The monomer–dimer gas on a two-dimensional net with coordination 3, 6 and 7

The infinite net has sites A, B and C in each cell (r₁,r₂). The bonds are A–A(0,1), A–B, A–B(0,−1), A–B(0,1), A–C(−1,−1), A–C(−1,1), B–B(0,1), B–C and their translates, where a bare letter means cell 0. Dimers cover bonds, no two sharing a site, with activity z = 2. Bound the pressure p = lim (ln Z)/N per site.

Bounds are rounded outwards (lower ones down, upper ones up), and the gaps between them come from the printed numbers.

By Heilmann–Lieb the matching polynomial's roots are real, with squares x ≤ 4(7 − 1) = 24. So p is the mean of g(x) = ½ ln(1 + 2x), whose derivatives alternate in sign. By Godsil, ⟨xᵏ⟩ counts closed walks of length 2k on the tree of self-avoiding paths.

From A, the paths of 1, 2, … steps number 7, 31, 132, 548, 2222, and the closed walks of 2, 4, … steps 7, 7² + 2×6 + 3×5 + 2×2 = 80, 7³ + 2×7×31 + 2×6² + 3×5² + 2×2² + 132 = 1064, then 15210 and 226564.
From B, the paths of 1, 2, … steps number 6, 30, 128, 522, 2148, and the closed walks of 2, 4, … steps 6, 6² + 3×6 + 2×5 + 2 = 66, 6³ + 2×6×30 + 3×6² + 2×5² + 2² + 128 = 866, then 12304 and 182692.
From C, the paths of 1, 2, … steps number 3, 17, 86, 354, 1434, and the closed walks of 2, 4, … steps 3, 3² + 2×6 + 5 = 26, 3³ + 2×3×17 + 2×6² + 5² + 86 = 312, then 4274 and 62500.
With four rings of 3 bonds per cell, the mean first departs from that on the tree of all non-reversing paths at k = 3: 2266/3 − 6×4/3 = 2242/3.

For k = 0, 1, …, the moments mₖ = ⟨xᵏ⟩ begin 1, 16/3, 172/3, 2242/3, 10596, 157252, 7202674/3, 112116832/3. The means of (24 − x)xᵏ begin 56/3, 212/3, 1886/3, 7340, 97052, 4119470/3.

A Gauss, Radau or Lobatto rule replaces the spectrum by a few weighted nodes with the same moments up to order K, fixing none, one or both ends of x's range as nodes. The others are the roots of a polynomial that is orthogonal under the weight which vanishes at those ends. The rule integrates a Hermite interpolant of g, whose remainder has one sign, so rules with a node at 0 give lower bounds and the others upper bounds.
K = 1: Lobatto gives (7/9) g(0) + (2/9) g(24), so p ≥ 0.432.
   Gauss gives g(16/3), so p ≤ 1.229.
K = 2: Radau gives (65/129) g(0) + (64/129) g(43/4), so p ≥ 0.772.
   Radau gives (784/849) g(53/14) + (65/849) g(24) ≈ 0.992 + 0.149, so p ≤ 1.141.
K = 3: Lobatto gives 0.4468 g(0) + 0.5259 g(943/106) + (131/4803) g(24) ≈ 0 + 0.771 + 0.053, so p ≥ 0.824.
   Gauss, from the roots of 130x² − 1987x + 3144, gives 0.69735 g(1.7925) + 0.30265 g(13.492) ≈ 0.5310 + 0.5042, so p ≤ 1.036.
K = 4: Radau, from the roots of 1572x² − 30746x + 110243, gives 0.3301 g(0) + 0.4555 g(4.729) + 0.2144 g(14.83) ≈ 0 + 0.5346 + 0.3669, so p ≥ 0.901.
   Radau, from the roots of 15168x² − 208322x + 277811, gives 0.6527 g(1.497) + 0.3382 g(12.24) + 0.009064 g(24) ≈ 0.452 + 0.548 + 0.018, so p ≤ 1.018.
K = 5: Lobatto, from the roots of 277811x² − 5048838x + 16059954, gives 0.30524 g(0) + 0.44871 g(4.111) + 0.24316 g(14.06) + 0.0028865 g(24) ≈ 0 + 0.4984 + 0.4099 + 0.0056, so p ≥ 0.913.
   Gauss, from the roots of 109177x³ − 2607186x² + 14868458x − 11411390, gives 0.5261 g(0.9059) + 0.3091 g(7.415) + 0.1648 g(15.56) ≈ 0.272 + 0.427 + 0.286, so p ≤ 0.985.

Gaps are relative to the last row's midpoint, p ≈ 0.956, and K = 9 is skipped.
K | p ≥ | p ≤ | gap/p
6 | 0.936 | 0.979 | 4.5%
7 | 0.940 | 0.968 | 2.9%
8 | 0.948 | 0.966 | 1.9%
10 | 0.9527 | 0.9600 | 0.76%
11 | 0.9533 | 0.9581 | 0.50%
These rules and 11 exact moments took 1 s. The Mayer series begins 16/3 − 172/3 + 8968/9 − 21192 ≈ −20248, with growing terms. At K = 8, knowing only x ≤ 48 gives p ≤ 0.967, and having no ceiling p ≤ 0.968, which multiply the gap by 1.1 and 1.1.

The covered share of the sites is ρ = ⟨zx/(1 + zx)⟩. Its derivatives in x alternate too, and the rules without the top node are Padé approximants. These are the first few.
ρ ≤ 16z/(3 + 16z) ≤ 0.9143
ρ ≥ 64z/(12 + 129z) ≥ 0.4740
ρ ≤ (2080z + 9432z²)/(390 + 5961z + 9432z²) ≤ 0.8371
ρ ≥ (25152z + 221552z²)/(4716 + 92238z + 330729z²) ≥ 0.6193
ρ ≤ (1746832z + 22936532z² + 34234170z³)/(327531 + 7821558z + 44605374z² + 34234170z³) ≤ 0.7883
K = 11 gives 0.717 ≤ ρ ≤ 0.738. The Bethe approximation, which ignores rings, gives p ≈ 0.9570, and that is not excluded by the bounds.